Anticommutation bounds for the XY model on a trivalent cage of 3 quadrilaterals and 6 pentagons

With Pauli matrices X, Y, Z on 14 sites, H is the sum of
4XᵢXⱼ − YᵢYⱼ on i–j = 1–2, 1–7, 1–13, 2–3, 2–6, 3–4, 3–14, 4–5, 4–10, 5–6, 5–9, 6–7, 7–8, 8–9, 8–12, 9–10, 10–11, 11–12, 11–14, 12–13, 13–14
Bound its lowest eigenvalue E₀.

Bounds, including those on the stars' eigenvalues, are rounded outwards (lower ones down, upper ones up). Percentages come from the printed bounds.

The 42 terms alone give E₀ ≥ −21×4 − 21×1 = −105. If strings P anticommute in pairs, (Σ cP)² = Σ c². Split H into such groups, and add up their minima:
  4X₁X₂ − Y₂Y₃ ≥ −√17
  −Y₁Y₂ + 4X₂X₆ ≥ −√17
  4X₁X₇ − Y₁Y₁₃ ≥ −√17
  −Y₁Y₇ + 4X₁X₁₃ ≥ −√17
  4X₂X₃ − Y₂Y₆ ≥ −√17
  4X₃X₄ − Y₄Y₅ ≥ −√17
  −Y₃Y₄ + 4X₄X₁₀ ≥ −√17
  4X₃X₁₄ − Y₁₁Y₁₄ ≥ −√17
  −Y₃Y₁₄ + 4X₁₃X₁₄ ≥ −√17
  4X₄X₅ − Y₅Y₉ ≥ −√17
  −Y₄Y₁₀ + 4X₉X₁₀ ≥ −√17
  4X₅X₆ − Y₆Y₇ ≥ −√17
  −Y₅Y₆ + 4X₆X₇ ≥ −√17
  4X₅X₉ − Y₈Y₉ ≥ −√17
  4X₇X₈ − Y₈Y₁₂ ≥ −√17
  −Y₇Y₈ + 4X₈X₁₂ ≥ −√17
  4X₈X₉ − Y₉Y₁₀ ≥ −√17
  4X₁₀X₁₁ − Y₁₁Y₁₂ ≥ −√17
  −Y₁₀Y₁₁ + 4X₁₁X₁₄ ≥ −√17
  4X₁₁X₁₂ − Y₁₂Y₁₃ ≥ −√17
  4X₁₂X₁₃ − Y₁₃Y₁₄ ≥ −√17
So E₀ ≥ −21×√17 ≥ −86.586.

Or split H into stars, each with half of each of one site's bonds. Their lowest eigenvalues are at least −6.106 for {1…14}, so E₀ ≥ −85.484.

From above, take a stabilizer state with X₁X₂ = X₁X₇ = X₂X₃ = X₂X₆ = X₃X₁₄ = X₄X₅ = X₄X₁₀ = X₅X₆ = X₅X₉ = X₇X₈ = X₈X₁₂ = X₁₀X₁₁ = X₁₂X₁₃ = −1. Then X₆X₇ = X₁X₂·X₁X₇·X₂X₆ = −1, X₉X₁₀ = X₄X₅·X₄X₁₀·X₅X₉ = −1, X₁₁X₁₂ = X₁X₂·X₁X₇·X₂X₆·X₄X₅·X₄X₁₀·X₅X₆·X₇X₈·X₈X₁₂·X₁₀X₁₁ = −1, X₁₁X₁₄ = X₂X₃·X₂X₆·X₃X₁₄·X₄X₅·X₄X₁₀·X₅X₆·X₁₀X₁₁ = −1, X₁₃X₁₄ = X₁X₂·X₁X₇·X₂X₃·X₃X₁₄·X₇X₈·X₈X₁₂·X₁₂X₁₃ = −1, X₁X₁₃ = X₁X₇·X₇X₈·X₈X₁₂·X₁₂X₁₃ = +1 (frustrated), X₃X₄ = X₂X₃·X₂X₆·X₄X₅·X₅X₆ = +1 (frustrated) and X₈X₉ = X₁X₂·X₁X₇·X₂X₆·X₅X₆·X₅X₉·X₇X₈ = +1 (frustrated). The other 21 terms average 0, as each anticommutes with one of these (Y₁Y₂ with X₁X₇, Y₁Y₇ with X₁X₂, Y₁Y₁₃ with X₁X₂, Y₂Y₃ with X₁X₂, Y₂Y₆ with X₁X₂, Y₃Y₄ with X₂X₃, Y₃Y₁₄ with X₂X₃, Y₄Y₅ with X₄X₁₀, …). So E₀ ≤ −18×4 + 3×4 = −60.

A Lanczos vector on 16,384 states certifies E₀ ≤ −61.48357. Relative to that upper bound, the groups are 41% off, the stars 39% and the stabilizer state 2.4%. A moment bound minimizes ⟨H⟩ requiring only ⟨O†O⟩ ≥ 0, for O in the span of 1 and:
  the 42 single Paulis (42 moments after symmetry): E₀ ≥ −88.489, 44% off
  the 42 terms, knowing only which anticommute (Lovász): E₀ ≥ −86.586, 41% off
  the terms, with their true products (87 moments): E₀ ≥ −86.586, 41% off
  + all strings on a site or bond (384 moments, 0.3 s): E₀ ≥ −68.979, 12% off
  + products of touching terms (999 moments, 3 s): E₀ ≥ −61.656, 0.28% off

Uncertified means of each type of term:
term | Lovász | last relaxation | a ground state
XX | −0.970 | −0.693 | −0.696
YY | 0.243 | 0.166 | 0.144